Shifting the density of five strictly correlated dipoles on 9 sites of a honeycomb lattice

A finite lattice model has five dipoles, at most one per site. Along two unit vectors at 60°, the sites are A (2,0), B (3,0), C (1,1), D (3,1), E (4,1), F (2,2), G (0,3), H (2,3), J (1,4):

   A B
  C   D E
     F
  G   H
     J

The dipolar pair energy 200/r³ is rounded to w = 200, 38, 25, 11, 7, 5, 4 at squared distances r² = 1, 3, 4, 7, 9, 12, 13. For 0 ≤ x ≤ 0.7 the mean occupations are ρ = A 0.8 − x, B 1 − x, C 0.7, D 0.4, E 0.2 + x, F 0.3 + x, G 0.8, H 0.4, J 0.4. A plan is a mixture of configurations (lists of occupied sites) with these means, and V(x) is the least mean repulsion of any plan.

The pair energies are
    B   C   D   E   F  G   H   J
A 200 200  38  11  25 11   7   4
B      38 200  38  38  7  11   5
C          25   7  38 38  11   7
D             200 200 11  38  11
E                  38  5  25   7
F                     38 200  38
G                         25  38
H                            200

Lower bounds. For a potential u on the sites, let c be the least of repulsion minus summed u over the 126 configurations. Averaging over a plan gives V(x) ≥ c + Σ u_i ρ_i(x), a line of slope u_E + u_F − u_A − u_B. Each u below is optimal at the stated x, and a configuration that attains c is in brackets.
1. At x = 0, u = (377, 377, 233, 233, 22, 98, 29, 24, 0) has c = 728 − 1220 = −492 (ABCDJ) and Σuρ = 1001.5 − 634x, so V ≥ 509.5 − 634x.
2. At x = 0.7, u = (0, 40, 40, 357, 165, 397, 38, 182, 9) has c = 385 − 782 = −397 (AEFGH) and Σuρ = 469.7 + 522x, so V ≥ 72.7 + 522x.
3. Lines 1 and 2 cross at x ≈ 0.38, where u = (196, 196, 70, 218, 19, 250, 31, 170, 0) has c = 411 − 692 = −281 (ABEFG) and Σuρ = 660.6 − 123x, so V ≥ 379.6 − 123x.
4. Lines 1 and 3 cross at x ≈ 0.25, where u = (196, 196, 70, 206, 7, 104, 31, 24, 0) has c = 411 − 534 = −123 (ABEFG) and Σuρ = 551.2 − 281x, so V ≥ 428.2 − 281x.
5. Lines 2 and 3 cross at x ≈ 0.48, where u = (40, 40, 70, 220, 21, 250, 31, 170, 0) has c = 404 − 531 = −127 (ACDGH) and Σuρ = 381 + 191x, so V ≥ 254 + 191x.
6. Lines 1 and 4 cross at x ≈ 0.23, where u = (346, 346, 220, 206, 7, 104, 31, 24, 0) has c = 593 − 1016 = −423 (ABCFJ) and Σuρ = 926.2 − 581x, so V ≥ 503.2 − 581x.
7. Lines 3 and 4 cross at x ≈ 0.31, where u = (196, 196, 70, 206, 7, 238, 31, 158, 0) has c = 411 − 668 = −257 (ABEFG) and Σuρ = 645 − 147x, so V ≥ 388 − 147x.
8. Lines 2 and 5 cross at x ≈ 0.55, where u = (9, 49, 39, 238, 30, 268, 31, 179, 0) has c = 593 − 725 = −132 (ADFGH) and Σuρ = 361.5 + 240x, so V ≥ 229.5 + 240x.
9. Lines 1 and 6 cross at x ≈ 0.12, where u = (350, 350, 215, 206, 7, 95, 26, 24, 0) has c = 593 − 1010 = −417 (ABCFJ) and Σuρ = 923.2 − 598x, so V ≥ 506.2 − 598x.
10. Lines 2 and 8 cross at x ≈ 0.56, where u = (9, 49, 39, 364, 156, 394, 31, 179, 0) has c = 593 − 977 = −384 (ADFGH) and Σuρ = 474.9 + 492x, so V ≥ 90.9 + 492x.
11. Lines 1 and 9 cross at x ≈ 0.09, where u = (371, 371, 227, 227, 19, 95, 26, 24, 0) has c = 517 − 988 = −471 (ABCEJ) and Σuρ = 980.2 − 628x, so V ≥ 509.2 − 628x.
12. Lines 6 and 9 cross at x ≈ 0.18, where u = (346, 346, 211, 206, 7, 95, 22, 24, 0) has c = 593 − 998 = −405 (ABCFJ) and Σuρ = 910 − 590x, so V ≥ 505 − 590x.
13. Lines 2 and 10 cross at x ≈ 0.61, where u = (0, 40, 40, 355, 163, 395, 38, 180, 7) has c = 385 − 776 = −391 (AEFGH) and Σuρ = 466.3 + 518x, so V ≥ 75.3 + 518x.

Upper bounds. At both ends, and wherever the highest line changes, a plan attains it:
x = 0: 0.3 ABCGH + 0.2 ABEFG + 0.2 BCDGJ + 0.1 ABCDJ + 0.1 ABCFJ + 0.1 ABDGH costs 0.3·548 + 0.2·411 + 0.2·380 + 0.1·728 + 0.1·593 + 0.1·548 = 509.5.
Lines 1 and 11, x = 0.3/6 = 0.05: 0.2 ABCGH + 0.2 ABEFG + 0.2 BCDGJ + 0.15 ABCFJ + 0.1 ABDGH + 0.05 ABCEJ + 0.05 ACDGH + 0.05 BCDGH costs 0.2·548 + 0.2·411 + 0.2·380 + 0.15·593 + 0.1·548 + 0.05·517 + 0.05·404 + 0.05·404 = 477.8.
Lines 11 and 9, x = 3/30 = 0.1: 0.2 ABCFJ + 0.2 ABEFG + 0.2 BCDGJ + 0.1 ABCGH + 0.1 ABEGH + 0.1 ACDGH + 0.1 BCDGH costs 0.2·593 + 0.2·411 + 0.2·380 + 0.1·548 + 0.1·340 + 0.1·404 + 0.1·404 = 446.4.
Lines 9 and 12, x = 1.2/8 = 0.15: 0.2 ABCFJ + 0.2 ABEFG + 0.15 ACDGH + 0.15 BCDGJ + 0.1 BCDGH + 0.1 BCEGH + 0.05 ABEGH + 0.05 ABFGJ costs 0.2·593 + 0.2·411 + 0.15·404 + 0.15·380 + 0.1·404 + 0.1·205 + 0.05·340 + 0.05·404 = 416.5.
Lines 12 and 6, x = 1.8/9 = 0.2: 0.2 ABEFG + 0.2 ACDGH + 0.1 ABCFJ + 0.1 ABFGJ + 0.1 BCDGH + 0.1 BCDGJ + 0.1 BCEFJ + 0.1 BCEGH costs 0.2·411 + 0.2·404 + 0.1·593 + 0.1·404 + 0.1·404 + 0.1·380 + 0.1·254 + 0.1·205 = 387.
Lines 6 and 4, x = 75/300 = 0.25: 0.25 ACDGH + 0.2 BCEFJ + 0.15 ABEFG + 0.15 ABFGJ + 0.1 BCDGH + 0.05 BCDGJ + 0.05 BCEFG + 0.05 BCEGH costs 0.25·404 + 0.2·254 + 0.15·411 + 0.15·404 + 0.1·404 + 0.05·380 + 0.05·285 + 0.05·205 = 357.95.
Lines 4 and 7, x = 40.2/134 = 0.3: 0.2 ACDGH + 0.2 BCDGH + 0.2 BCEFJ + 0.1 ABEFG + 0.1 ABFGJ + 0.1 AEFGJ + 0.1 BCEFG costs 0.2·404 + 0.2·404 + 0.2·254 + 0.1·411 + 0.1·404 + 0.1·215 + 0.1·285 = 343.9.
Lines 7 and 3, x = 8.4/24 = 0.35: 0.2 BCDGH + 0.2 BCEFJ + 0.15 ACDGH + 0.15 AEFGJ + 0.15 BCEFG + 0.05 ABEFG + 0.05 ABFGH + 0.05 ADFGJ costs 0.2·404 + 0.2·254 + 0.15·404 + 0.15·215 + 0.15·285 + 0.05·411 + 0.05·562 + 0.05·414 = 336.55.
Lines 3 and 5, x = 125.6/314 = 0.4: 0.2 BCDGH + 0.2 BCEFG + 0.2 BCEFJ + 0.1 ACDGH + 0.1 ADFGJ + 0.1 AEFGH + 0.1 AEFGJ costs 0.2·404 + 0.2·285 + 0.2·254 + 0.1·404 + 0.1·414 + 0.1·385 + 0.1·215 = 330.4.
Lines 5 and 8, x = 24.5/49 = 0.5: 0.2 AEFGH + 0.2 BCEFG + 0.2 BCEFJ + 0.1 ADFGJ + 0.1 BCDGH + 0.1 CDEGH + 0.1 CDFGJ costs 0.2·385 + 0.2·285 + 0.2·254 + 0.1·414 + 0.1·404 + 0.1·385 + 0.1·444 = 349.5.
Lines 8 and 10, x = 138.6/252 = 0.55: 0.2 BCEFG + 0.2 BCEFJ + 0.15 AEFGH + 0.15 CDEGH + 0.15 CDFGJ + 0.05 ADFGH + 0.05 ADFGJ + 0.05 BEFGH costs 0.2·285 + 0.2·254 + 0.15·385 + 0.15·385 + 0.15·444 + 0.05·593 + 0.05·414 + 0.05·425 = 361.5.
Lines 10 and 13, x = 15.6/26 = 0.6: 0.2 AEFGH + 0.2 BCEFJ + 0.2 CDFGJ + 0.1 BCEFG + 0.1 BEFGH + 0.1 CDEFG + 0.1 CDEGH costs 0.2·385 + 0.2·254 + 0.2·444 + 0.1·285 + 0.1·425 + 0.1·600 + 0.1·385 = 386.1.
Lines 13 and 2, x = 2.6/4 = 0.65: 0.2 BCEFJ + 0.2 CDEFG + 0.15 AEFGH + 0.15 CDFGJ + 0.1 BEFGH + 0.1 CEFGH + 0.05 BEFGJ + 0.05 CDEGH costs 0.2·254 + 0.2·600 + 0.15·385 + 0.15·444 + 0.1·425 + 0.1·425 + 0.05·252 + 0.05·385 = 412.
x = 0.7: 0.2 CDEFG + 0.2 CEFGH + 0.1 AEFGH + 0.1 BCEFJ + 0.1 BEFGH + 0.1 BEFGJ + 0.1 CDEFJ + 0.1 CDFGJ costs 0.2·600 + 0.2·425 + 0.1·385 + 0.1·254 + 0.1·425 + 0.1·252 + 0.1·571 + 0.1·444 = 438.1.
Mixing neighbouring plans attains it in between, so V is exact throughout. Its greatest sag below its end-to-end chord is 138.3, and relative to that the largest gap was 46% with 2 lines, 17% with 3 or 4, 4.3% with 5, 1.7% with 6 or 7, 1.1% with 8 or 9, 0.18% with 10, 0.15% with 11 and 0.13% with 12.

At a kink two potentials are optimal, so their difference stops a combination of counts n from fluctuating:
x | slope | in every optimal plan
0.05 | −634 → −628 | 2n(HJ) + n(EFG) = 3
0.1 | −628 → −598 | 7n(ABD) + 4n(CE) = 18
0.15 | −598 → −590 | n(ABCG) = 3
0.2 | −590 → −581 | n(CFG) = 2
0.25 | −581 → −281 | n(ABC) = 2
0.3 | −281 → −147 | n(FH) = 1
0.35 | −147 → −123 | n(DEFH) = 2
0.4 | −123 → 191 | n(DE) − 78n(AB) = −77
0.5 | 191 → 240 | 9n(DF) − 9n(GJ) − 40n(AC) = −40, and also n(AC) = 1
0.55 | 240 → 492 | n(DEF) = 2
0.6 | 492 → 518 | 8n(EGJ) + 5n(CFH) = 26
0.65 | 518 → 522 | n(ABCG) = 2
For any bias b between −123 and 191, V(x) − bx is least at x = 0.4.